Bosons with three-body repulsion on the breathing pyrochlore lattice at filling 1/2

Each site of the infinite breathing pyrochlore lattice (up and down tetrahedra share corners) holds any number of bosons, n = b†b. A site has 3 up bonds and 3 down bonds.
H = −Σ_up K_ij − ½ Σ_down K_ij + Σ u_i, with K_ij = b_i†b_j + h.c. and u = ¾n(n − 1) + (5/3)n(n − 1)(n − 2).
Bound e, the lowest energy per site at mean density ⟨n⟩ = 1/2.

Bounds and percentage ranges are rounded outwards (lower ends down, upper ends up). Gaps and other percentages come from the printed numbers.

Anderson's bound writes H as a sum of overlapping cluster Hamiltonians h, each at least its lowest level. A chemical potential handles the density: replacing u by v = u + 4n shifts e by 2. Each h conserves N = Σ n, so small N can be diagonalized (levels at or near the minimum are rounded down, to certified floors). For the tail of large N, h is bounded by a sum of one-site floors, since ±K_ij ≤ n_i + n_j.
An up bond has h = −K₁₂ + (2/9)(v₁ + v₂). On |1, 1⟩, |2, 0⟩ (symmetrized) it is [16/9, −2; −2, 19/9]. For N = 0…2 the lowest levels are 0, −0.1112, −0.062. For whole n the floor is (10/27)n³ − (17/18)n² + (25/54)n ≥ 0.2n − 14/45 on each end, so h ≥ 0.2N − 28/45, which is at least −0.0223 from N = 3 on.
A down bond has 1/2 times the h of an up bond.
So e ≥ −2 + 3/2 × (−0.1112) + 3/2 × (−0.0556) ≥ −2.251.

For the star of bonds around a site, let h be 0.54u + 1.89n at the centre, plus the mean of 0.3u + 1.25n − 1.5K over its 3 up neighbours, plus the mean of 0.16u + 0.6n − 0.75K over its 3 down neighbours. For N = 0…7 the lowest levels are 0, −0.115, −0.196, −0.2363, −0.2363, −0.196, −0.114, 0.013, and none is below 0.189 from there to N = 13. For whole n the floor is 0.9n³ − 2.295n² + 1.035n ≥ 0.6n − 1.11 on the centre, (1/6)n³ − 0.425n² + 0.175n ≥ 0.6n − 73/60 on each of 3 tips and (4/45)n³ − (17/75)n² + (79/900)n ≥ 0.6n − 1.22 on each of 3 tips, so h ≥ 0.6N − 8.42, which is at least −0.02 from N = 14 on. The stars add up to H with u replaced by u + 3.74n, so e ≥ −1.87 − 0.2363 ≥ −2.107.

Trial states bound e from above. The best Gutzwiller product of one-site states that was found has probabilities P(0), P(1), … ≈ 0.576, 0.351, 0.070, 0.003, <0.001, … with |⟨b⟩| = 0.70. From its unrounded amplitudes, on-site energy 0.1473 and hopping −2.1831 give e ≤ −2.035. Products of clusters of 2 sites, holding 1/3 of the up bonds, give −2.038. Those of 3 sites, holding 1/2 of the up bonds and 1/6 of the down bonds, give −2.041. Those of 4 sites, holding all the up bonds, give −2.049.

In the table, a cluster's bonds first have equal weights within a class, each with its share of its ends. Then each u, n and bond gets its own weight. The chemical potential is optimized for every entry. Sectors up to the listed N are certified one by one, on symmetric states, which hold the lowest level by Perron–Frobenius. A double star is a bond and every bond that touches it. A star's rim is the bonds among its tips. 'With all neighbours' adds every adjacent site, and all bonds among them. A 4-clique is four mutually bonded sites. An asterisk means that the tail's floor is reached, so a higher N could do better. Gaps from the reweighted bounds to −2.049 are relative to T = 2.19, the size of the hopping energy in the cluster product.
clusters | sites | N ≤ | states in the largest sector | e ≥ (equal) | e ≥ (reweighted) | gap | seconds
bonds | 2, 2 | 24 | 13 | −2.251 | −2.251 | 9.2% | 0.2
triangles | 3, 3 | 5 | 5 | −2.173 | −2.173 | 5.7% | 0.08
4-cliques | 4, 4 | 6 | 9 | −2.165 | −2.165 | 5.3% | 0.07
stars | 7 | 15 | 3517 | −2.107 | −2.107 | 2.6% | 1
stars with their rims | 7 | 15 | 3517 | −2.113 | −2.106 | 2.6% | 2
double stars | 10, 10 | 17 | 74047 | −2.108* | −2.096* | 2.1% | 150
bonds with all neighbours | 10, 10 | 14 | 22913 | −2.127* | −2.105* | 2.6% | 34

For the double stars, leaving the weights of n, of u or of the bonds unoptimized gives −2.097, −2.099 or −2.096. With all weights free, also making equivalent sites agree on every P(n) up to n = 4 gives −2.094. Thus −2.094 ≤ e ≤ −2.049, and the Gutzwiller bound is too high by 0.63% to 2.7% of T.

With the hopping scaled by s, using reweighted stars with their rims:
s | e ≥ | Gutzwiller e ≤ | its largest |⟨b⟩|
1/4 | −0.467 | −0.434 | 0.67
1/2 | −1.005 | −0.955 | 0.69
3/4 | −1.554 | −1.492 | 0.69
5/4 | −2.662 | −2.583 | 0.70
3/2 | −3.218 | −3.133 | 0.70
2 | −4.335 | −4.239 | 0.70
As e is concave in s, the true hopping energy at s = 1 is at least (−4.335 + 2.049)/1 = −2.286 and at most (−2.049 + 0.467)/0.75 < −2.109.